Consistent marginals for the spin-(1, ½) XXZ chain with single-ion anisotropy

Each cell n ∈ ℤ has spins aₙ and bₙ of lengths 1 and ½ (ħ = 1), and

H = Σₙ [aˣₙbˣₙ + aʸₙbʸₙ + bˣₙaˣₙ₊₁ + bʸₙaʸₙ₊₁ + 1.5 (aᶻₙbᶻₙ + bᶻₙaᶻₙ₊₁) + (aᶻₙ)²].

Bound the ground-state energy per cell, e, by requiring a cluster's density matrix to look translation invariant.

Gaps and percentages come from the printed, rounded numbers, unless stated otherwise.

On the consecutive sites a₁, b₁, a₂, b₂, a₃, b₃ (written a₁…b₃), sharing each term equally among its copies gives

K = (1/3) [aˣ₁bˣ₁ + aʸ₁bʸ₁ + aˣ₂bˣ₂ + aʸ₂bʸ₂ + aˣ₃bˣ₃ + aʸ₃bʸ₃ + (aᶻ₁)² + (aᶻ₂)² + (aᶻ₃)²] + (1/2) (bˣ₁aˣ₂ + bʸ₁aʸ₂ + bˣ₂aˣ₃ + bʸ₂aʸ₃ + aᶻ₁bᶻ₁ + aᶻ₂bᶻ₂ + aᶻ₃bᶻ₃) + (3/4) (bᶻ₁aᶻ₂ + bᶻ₂aᶻ₃),

whose translates add up to H. The lowest sectors of K begin at −1.311 for total Sᶻ = ±½ (48 states), −1.068 for ±3/2 (35) and −0.507 for ±5/2 (18). So e ≥ −1.311 (bounds are verified and rounded outwards). Averaged over translations, the true state has the same reduced density matrix (marginal) on a₁…b₂ and a₂…b₃, and minimizing ⟨K⟩ under that condition raises the bound to −1.186. To see what matters, each row below requires one more operator to have the same mean on all its copies in the cluster. Each was picked for its gain and simplicity, from up to 13 tried at that step.

operator | copies' means in the previous optimal density matrix | e ≥ | part of the full gain so far | lost if only this row is dropped (from unrounded values)
aᶻₙbᶻₙ | −0.06, −0.15, −0.29 | −1.227 | 67% | 4%
aˣₙbˣₙ + aʸₙbʸₙ | −0.55, −0.49, −0.61 | −1.207 | 83% | 17%
(aᶻₙ)² | 0.30, 0.42, 0.37 | −1.193 | 94% | 6%
aᶻₙbᶻₙ₊₁ | 0.003, −0.025 | −1.192 | 95% | 2%
{bₙ·aₙ, aₙ·aₙ₊₁} (anticommutator) | −1.337, −1.292 | −1.192 | 95% | 0.8%
aᶻₙaᶻₙ₊₁ | −0.009, −0.021 | −1.191 | 96% | 0.9%
(aₙ·aₙ₊₁)(bₙ·bₙ₊₁) | 0.181, 0.169 | −1.190 | 97% | 1%

The multipliers of these conditions add terms that cancel between translates. Rounded, they give the certificate

K′ = 0.3 (aˣ₁bˣ₁ + aʸ₁bʸ₁) + 0.7 (aˣ₂bˣ₂ + aʸ₂bʸ₂) + 0.5 (bˣ₁aˣ₂ + bʸ₁aʸ₂) + 0.5 (bˣ₂aˣ₃ + bʸ₂aʸ₃) + 0.6 aᶻ₁bᶻ₁ + 0.7 aᶻ₂bᶻ₂ + 0.2 aᶻ₃bᶻ₃ + 0.75 bᶻ₁aᶻ₂ + 0.75 bᶻ₂aᶻ₃ + 0.1 (aᶻ₁)² + 0.6 (aᶻ₂)² + 0.3 (aᶻ₃)² + 0.2 aᶻ₁bᶻ₂ − 0.2 aᶻ₂bᶻ₃ + 0.1 aᶻ₁aᶻ₂ − 0.1 aᶻ₂aᶻ₃ + 0.2 (a₁·a₂)(b₁·b₂) − 0.2 (a₂·a₃)(b₂·b₃).

The multiplier of {bₙ·aₙ, aₙ·aₙ₊₁} rounds to zero. The lowest sectors of K′ begin at −1.1932 for total Sᶻ = ±½, −1.122 for ±3/2 and −0.897 for ±5/2. So e ≥ −1.194. The last row's −1.190 uses the multipliers before rounding, and the full −1.186 uses all the conditions, in separate certificates.

Matrix-product states of bond dimension χ give e ≤ −1.126 (χ = 2), −1.149 (χ = 4), −1.152 (χ = 8) and −1.153 (χ = 16 to 32). The best product state found has −0.618, so the correlation energy is about 0.535. The table's three lower bounds impose no condition, equal means for the terms of H, and equal marginals. The gap from the third to −1.153 is given relative to the correlation energy.

best cluster tried of each length | states | no condition | terms of H | marginals | gap | time
a₁b₁a₂ | 18 | −1.263 | −1.263 | −1.263 | 21% | 0.04 s
a₁…b₂ | 36 | −1.497 | −1.263 | −1.263 | 21% | 0.06 s
a₁…a₃ | 108 | −1.259 | −1.212 | −1.210 | 11% | 0.1 s
a₁…b₃ | 216 | −1.311 | −1.193 | −1.186 | 6.2% | 0.3 s
a₁…a₄ | 648 | −1.217 | −1.181 | −1.177 | 4.5% | 2 s

Hence −1.177 ≤ e ≤ −1.153. The lower bound comes from the marginals on a₁…a₄, by a separate certificate that is not printed. On a₁…a₄, operators outside H close 14% of the gap left at −1.181.

uncertified mean (a selection) | optimum on 6 spins | on 7 | trial state
aˣₙbˣₙ + aʸₙbʸₙ | −0.558 | −0.556 | −0.544
bˣₙaˣₙ₊₁ + bʸₙaʸₙ₊₁ | −0.564 | −0.556 | −0.544
aᶻₙbᶻₙ | −0.144 | −0.147 | −0.154
bᶻₙaᶻₙ₊₁ | −0.146 | −0.147 | −0.154
(aᶻₙ)² | 0.372 | 0.377 | 0.397
aᶻₙbᶻₙ₊₁ | −0.006 | −0.003 | −0.009
{bₙ·aₙ, aₙ·aₙ₊₁} | −1.289 | −1.276 | −1.247
aᶻₙaᶻₙ₊₁ | −0.027 | −0.014 | 0.017

The optimum has entropy 1.07 bits on a₁…b₃ but 1.66 on a₁…b₂, a drop that no translation-invariant state can have. On a₁…a₄ the drop is 0.68 bits.

With coefficient g on O = (aᶻₙ)², equal marginals within a₁…b₃ and freshly optimized trial states with χ ≤ 16 give:

g | e ≥ | e ≤ | product state | gap | ⟨O⟩ at the optimum | in the trial state
0.25 | −1.6015 | −1.5976 | −1.2500 | 1.1% | 0.884 | 0.890
0.5 | −1.392 | −1.378 | −1.000 | 3.7% | 0.479 | 0.532
1 | −1.186 | −1.153 | −0.618 | 6.2% | 0.372 | 0.397
1.5 | −1.015 | −0.974 | −0.500 | 8.6% | 0.315 | 0.322
2 | −0.870 | −0.829 | −0.414 | 9.9% | 0.264 | 0.261